Exactly solvable pieces for the mixed-spin (5/2, 1) Heisenberg model on the two-sublattice simple cubic lattice

Spins 5/2 (A sites) and 1 (B sites) sit on the infinite simple cubic lattice. Its 3D cell has two sites (A, B), and B(0,1,0) is B shifted by (0,1,0) cells. Each cell's six bonds are equivalent, with J = 1: A–B, A–B(0,1,0), A–B(0,0,−1), A–B(−1,1,0), A–B(−1,0,−1), A–B(−1,1,−1).
H = Σ J Sᵢ·Sⱼ counts each bond once, with ħ = 1. Bound the ground-state energy per site, e.

Decimal bounds are rounded outwards (lower ones down, upper ones up). Gaps and percentages come from the printed numbers.

Let c be the mean of ⟨S·S⟩ over the bonds. There are 3 bonds per site, so e = 3c. An operator inequality on a small piece, averaged over its symmetry copies, constrains c in any state. Minimizing e under such constraints gives a lower bound. A piece's sites are numbered as listed, and a sum of spins shares its letter with its quantum number.

Single bonds allow −7/2 ≤ c ≤ 5/2 for spins 1 and 5/2, so e ≥ −21/2, with the optimum c = −7/2.

Stars.
(a) On the six-arm star {B, A, A(0,−1,0), A(0,0,1), A(1,−1,0), A(1,0,1), A(1,−1,1)}, K = S₂+…+S₇ and T = S₁+K give S₁·K = (1/2)T(T+1) − (1/2)K(K+1) − 1, with minimum −16 at (K, T) = (15, 14) (next −15 at (14, 13), then −14 at (13, 12)). Its six bonds give 6c ≥ −16, which the last optimum's −21 violates.
By (a), e = (1/2)(6c) ≥ −8, now at c = −8/3.

Complete multipartite pieces.
(b) On the square {B(0,1,0), B(0,0,−1), A, A(1,0,0)} (opposite corners first), K = S₁+S₂, L = S₃+S₄ and T = K+L give K·L = (1/2)T(T+1) − (1/2)L(L+1) − (1/2)K(K+1), with minimum −12 at (K, L, T) = (2, 5, 3) (next −10 at (2, 4, 2)). Its four bonds give 4c ≥ −12, which the last optimum's −32/3 satisfies.
They gain nothing, as c = −8/3 still satisfies the one inequality kept for these pieces.

Trial states give upper bounds.
Put B down and A up in every cell. Then 6 of 6 bonds are antiparallel, so c = −5/2 and e ≤ −15/2 = −7.5.
On each antiparallel bond, with i up and j down, now apply exp(−2iθ SˣᵢSʸⱼ), and write s = sin θ, u = cos θ. These gates commute, and a partner of spin S shortens a site's mean spin by u^(2S). Summing 2S over a site's partners gives m = 12 (A) and 30 (B). With g = uᵐ⁻¹, a gated bond's ⟨S·S⟩ is multiplied by gᵢgⱼ + s(gᵢ + gⱼ):
  c = −(5/2)u⁴⁰ − (5/2)su¹¹ − (5/2)su²⁹
At s = 0.05, c ≈ −2.62176 and e ≤ −7.8652.

Each row keeps the pieces above it, except in the last column. Gaps run from the exact fractions above to the −7.8652 of the gated state, relative to its magnitude.
pieces added | inequalities kept for these pieces (the strongest for each left side) | e ≥ | gap | e ≥ from these and single bonds
single bonds | 2 | −10.5000 | 33% | −10.5000
stars | 1 | −8.0000 | 1.7% | −8.0000
complete multipartite pieces | 1 | −8.0000 | 1.7% | −9.0000
The last column also rests on:
  for complete multipartite pieces, e = (3/4)(4c) ≥ −9

So −8.0000 ≤ e ≤ −7.8652.